A particle in a floor plan of twelve rectangles

· A B C ·
D E F G H
I J K · ·
L · · · ·

The columns are 4, 1, 2, 4 and 2 wide, and the rows, from the top, 4, 2, 2 and 3 high. Bound the lowest eigenvalue λ of the continuum −∇² in the lettered region, with ψ = 0 on its walls. Then bound the probabilities of some well-occupied rectangles.

Bounds, including those on probabilities, are rounded outwards (lower ones down, upper ones up). Gaps and the probabilities' ranges come from the printed bounds.

Enlarging the region lowers λ, so the enclosing 13×11 box gives λ ≥ π²(1/169 + 1/121) ≥ 0.1399. Rounding it into a disc of the same area 80 also lowers it (Faber–Krahn), so λ ≥ 2.4048²π/80 ≥ 0.2271. Along a wall-to-wall chord of length ℓ, the kinetic energy is at least π²/ℓ² per unit probability. Summed over the axis-parallel chords through a point, 1/ℓ² is 1/169 + 1/64 = 233/10816 in E and F; 1/169 + 1/49 = 218/8281 in D; 1/169 + 1/36 = 205/6084 in G; 1/64 + 1/49 = 113/3136 in A, B, J and K; 1/49 + 1/49 = 2/49 in I; 1/49 + 1/36 = 85/1764 in C; and no less in H and L. So λ ≥ 233π²/10816 ≥ 0.2126.

The inscribed 7×6 rectangle ABCEFG gives λ ≤ 85π²/1764 ≤ 0.4756. A better trial state mixes the normalized ground states of three rectangles, each extended by zero: u₁ on ABCEFG (7×6, level 0.4756), u₂ on DEFIJK (7×4, level 0.8183) and u₃ on ABEFJK (3×8, level 1.251). Where they overlap, (∫uᵢuⱼ, ∫∇uᵢ·∇uⱼ) is (0.0400, −0.0501) for u₁u₂; (0.443, 0.158) for u₁u₃; (0.298, 0.107) for u₂u₃. These are rounded to the safe side, and ψ = 10u₁ + 2u₂ + u₃ has ∫ψ² ≥ 116.652 and ∫|∇ψ|² ≤ 53.6682, so λ ≤ 0.4601.

Hersch's method gives each shared edge its own number p, and adds p∫ψ² over that edge to the energy on one side and −p∫ψ² on the other, which changes nothing in total. Each rectangle then separates into intervals with these Robin coefficients at their ends (∞ at walls), and λ is at least the lowest rectangle's level. The table gives each interval's two coefficients and its ground state, with rounded constants and coordinates measured within the rectangle, and adds up the exact levels, each rounded down.

rectangle | x ends: ground state | y ends: ground state | level ≥
A | (∞, −0.79): sin(0.777x) | (−0.47, ∞): sinh(0.444(4−y)) | 0.604 − 0.197 = 0.407
B | (0.79, −0.02): sin(0.488x + 0.55) | (0.02, ∞): sin(0.405(4−y)) | 0.238 + 0.164 = 0.402
C | (0.02, ∞): sin(0.405(4−x)) | (0.19, ∞): sin(0.486(4−y)) | 0.164 + 0.236 = 0.400
D | (∞, −0.45): sinh(0.420x) | (−0.03, ∞): sin(0.766(2−y)) | −0.177 + 0.586 = 0.409
E | (0.45, −0.21): cos(0.367x − 0.89) | (0.16, 0.47): cos(0.518y − 0.30) | 0.134 + 0.268 = 0.402
F | (0.21, 0.23): cos(0.452x − 0.43) | (0.61, −0.02): cos(0.447y − 0.94) | 0.204 + 0.199 = 0.403
G | (−0.23, 1.44): sinh(0.105(4−x) + 0.073) | (∞, −0.19): sin(0.641y) | −0.012 + 0.411 = 0.399
H | (−1.44, ∞): sinh(1.43(2−x)) | (∞, ∞): sin(πy/2) | −2.047 + 2.467 = 0.420
I | (∞, 0.08): sin(0.438x) | (0.52, 0.03): cos(0.457y − 0.85) | 0.191 + 0.209 = 0.400
J | (−0.08, 0.04): cosh(0.209(1−x) + 0.19) | (∞, −0.16): sin(0.668y) | −0.044 + 0.445 = 0.401
K | (−0.04, ∞): sin(0.759(2−x)) | (∞, −0.61): sinh(0.415y) | 0.576 − 0.173 = 0.403
L | (∞, ∞): sin(πx/4) | (∞, −0.52): sinh(0.457y) | 0.616 − 0.209 = 0.407

Hence λ ≥ 0.399, set by G. Subdividing tightens this. Each row below uses the optimal p on its grid for the lower bound, and Rayleigh–Ritz with piecewise biquadratic functions for the upper one. Graded parts grow as 1:3:5:… from both ends.

parts per side | numbers p | functions | lower | upper | gap/upper | time
1 | 15 | 31 | 0.402 | 0.440 | 8.6% | 5 ms
2 equal | 78 | 157 | 0.417 | 0.435 | 4.1% | 10 ms
4 equal | 348 | 697 | 0.4261 | 0.4336 | 1.7% | 30 ms
8 equal | 1464 | 2929 | 0.4299 | 0.4331 | 0.74% | 90 ms
8 graded | 1464 | 2929 | 0.4311 | 0.4329 | 0.42% | 0.1 s
16 graded | 6000 | 12001 | 0.43229 | 0.43276 | 0.11% | 0.5 s

The certificate's 0.399 closes 84% of the gap between Faber–Krahn's 0.2271 and the upper bound 0.43276.

Add a potential ±v where the ground state has probability P. As a trial state it gives λ(±v) ≤ λ ± vP, so with λ ≤ 0.43276, Hersch's lower bounds on λ(+v) and λ(−v) confine P.

place | v | λ(+v) ≥ | λ(−v) ≥ | proved range of P | best trial state
C | 0.05 | 0.45030 | 0.41160 | 35.0% to 42.4% | 38.9%
B | 0.05 | 0.44393 | 0.41917 | 22.3% to 27.2% | 24.8%
F | 0.1 | 0.44404 | 0.41814 | 11.2% to 14.7% | 12.8%
G | 0.1 | 0.44279 | 0.41970 | 10.0% to 13.1% | 11.5%